Building a superpotential for a Coulomb-plus-logarithmic potential for strangeonium, one function at a time

In the continuum in three dimensions, H = −2∇² + V(r), in GeV and GeV⁻¹, for two quarks of mass 0.5, with V(r) = −0.1/r + 0.6 ln r. Bound the lowest level E with ℓ = 0 and with ℓ = 1 by factorizing H. Errors are relative to the kinetic energy.

Bounds are rounded outwards (lower ones down, upper ones up). Errors come from the printed numbers, unless stated otherwise.

For ℓ = 0 and any φ(r), let A = d/dr − 1/r + φ. On reduced radial functions H = 2A†A + L, where L = V + 2(φ′ + 2φ/r − φ²), so E ≥ inf L (Barta), as A†A ≥ 0. If the solution of Au = 0 has a finite norm and energy, it gives the upper bound ⟨L⟩. Maximizing inf L is a convex problem. Of 27 candidate terms, each step adds the one that does best and can be rounded and proved in interval arithmetic, with near ties going to the shorter formula. A few of the others, picked by rank, are compared with it, using unrounded and uncertified optima. The tables give each step's bounds, L at a few radii, and the time to round and prove the lower bound. Errors are measured from the middle of the node count's interval.

1. Alone, a constant leaves an error of 38%. Using 1/(10 + r) instead would make it 1.5 times as large, and using e^(−0.1r) instead would make it 1.6 times as large. With φ = 0.4, L = 1.5/r − 0.32 + 0.6 ln r ≥ 0.829, tightest at r ≈ 2.5. Here u = r exp(−0.4r).
2. Adding 1/(5 + r) removes 95% of the error. That gain would be 96% as large with r e^(−0.1r), 89% with r/(100 + r²) and under 1% with 1/r. With φ = 0.804 − 3.32/(5 + r), L = 3.116/r − 1.292832 + 0.6 ln r − 13.28/(r(5 + r)) + 10.67712/(5 + r) − 15.4048/(5 + r)² ≥ 0.9429, tightest at r ≈ 1.7. Here u = r (5 + r)^(3.32) exp(−0.804r).
3. Adding r/√(1 + r²) removes 85% of the error. That gain would be 87% as large with r/(4 + r²), 57% with r e^(−0.5r) and under 1% with 1/r. With φ = 0.716 − 3.238/(5 + r) + 0.0768r/√(1 + r²), L = 2.764/r − 1.025312 + 0.6 ln r + 0.4608/√(1 + r²) − 0.2199552r/√(1 + r²) − 12.952/(r(5 + r)) + 9.273632/(5 + r) − 0.01179648r²/(1 + r²) + 0.9947136r/((5 + r)√(1 + r²)) − 14.493288/(5 + r)² − 0.1536r²/(1 + r²)^(3/2) ≥ 0.94841, tightest at r ≈ 1.8 and 4.7.
4. Adding r e^(−0.1r) removes 44% of the error. That gain would be 89% as large with r e^(−0.01r²). With φ = 0.843 − 3.865/(5 + r) + 0.0683r/√(1 + r²) − 0.01815r e^(−0.1r), φ′ = 3.865/(5 + r)² + 0.0683/(1 + r²)^(3/2) + 0.001815(r − 10)e^(−0.1r) and L ≥ 0.94882, tightest at r ≈ 0.58, 1.8 and 4.7.

A validated node count gives 0.94934841 < E < 0.94934842, with a kinetic energy near 0.320.
step | lower | error | upper | error | L(0.5) | L(1.8) | L(3.2) | L(5.2) | L(9) | time
1 | 0.829 | 38% | 0.968 | 5.8% | 2.264 | 0.866 | 0.847 | 0.958 | 1.165 | 4 ms
2 | 0.9429 | 2.0% | 0.94952 | 0.054% | 1.1262 | 0.9430 | 0.9457 | 0.9439 | 0.9504 | 30 ms
3 | 0.94841 | 0.29% | 0.9493552 | 0.0021% | 0.94881 | 0.94844 | 0.94892 | 0.94854 | 0.9603 | 50 ms
4 | 0.94882 | 0.17% | 0.9493497 | 0.00040% | 0.94946 | 0.94883 | 0.94911 | 0.94891 | 0.95184 | 90 ms

Refitting without one term multiplies the final unrounded error by 6.9 (a constant), 6.4 (1/(5 + r)), 11 (r/√(1 + r²)) and 1.8 (r e^(−0.1r)). At step 4 the dual optimum (uncertified), the lowest-energy distribution that these terms can't rule out, puts probabilities 0.0328, 0.3708, 0.5941 and 0.0023 at r ≈ 0.565, 1.83, 4.56 and 24.2. Its ⟨r⟩ ≈ 3.46 and ⟨V⟩ ≈ 0.629 compare with the true 3.49 and 0.630.

For ℓ = 1, L = V + 2(φ′ + 4φ/r − φ²).

1. Alone, a constant leaves an error of 20%. Using 1/(20 + r) instead would make it 1.5 times as large, and using e^(−0.05r) instead would make it 1.6 times as large. With φ = 0.4, L = 3.1/r − 0.32 + 0.6 ln r ≥ 1.265, tightest at r ≈ 5.2. Here u = r² exp(−0.4r).
2. Adding 1/(10 + r) removes 95% of the error. That gain would be 99% as large with e^(−0.2r). With φ = 0.822 − 6.76/(10 + r), L = 6.476/r − 1.351368 + 0.6 ln r − 54.08/(r(10 + r)) + 22.22688/(10 + r) − 77.8752/(10 + r)² ≥ 1.3237, tightest at r ≈ 4.4 and 12. Here u = r² (10 + r)^(6.76) exp(−0.822r).
3. Adding r/√(4 + r²) removes 92% of the error. That gain would be 86% as large with 1/(2 + r). With φ = 0.712 − 6.518/(10 + r) + 0.09713r/√(4 + r²), L = 5.596/r − 1.013888 + 0.6 ln r + 0.9713/√(4 + r²) − 0.27662624r/√(4 + r²) − 52.144/(r(10 + r)) + 18.563264/(10 + r) − 0.0188684738r²/(4 + r²) + 2.53237336r/((10 + r)√(4 + r²)) − 71.932648/(10 + r)² − 0.19426r²/(4 + r²)^(3/2) ≥ 1.32639, tightest at r ≈ 4.1 and 8.6.

A validated node count gives 1.326615538 < E < 1.326615539, with a kinetic energy near 0.310.
step | lower | error | upper | error | L(2) | L(3.7) | L(5.8) | L(8.4) | L(10) | time
1 | 1.265 | 20% | 1.338 | 3.7% | 1.646 | 1.303 | 1.269 | 1.326 | 1.372 | 5 ms
2 | 1.3237 | 0.94% | 1.326701 | 0.028% | 1.3606 | 1.3245 | 1.3246 | 1.3246 | 1.3240 | 30 ms
3 | 1.32639 | 0.073% | 1.32661598 | 0.00014% | 1.32799 | 1.32644 | 1.32655 | 1.32640 | 1.32657 | 70 ms

At step 3 the dual optimum (uncertified), the lowest-energy distribution that these terms can't rule out, puts probabilities 0.012, 0.546 and 0.442 at r ≈ 1.16, 4.10 and 8.64. Its ⟨r⟩ ≈ 6.07 and ⟨V⟩ ≈ 1.02 compare with the true 6.07 and 1.02.

These factorizations alone put the excitation energy between 0.37704 and 0.37780.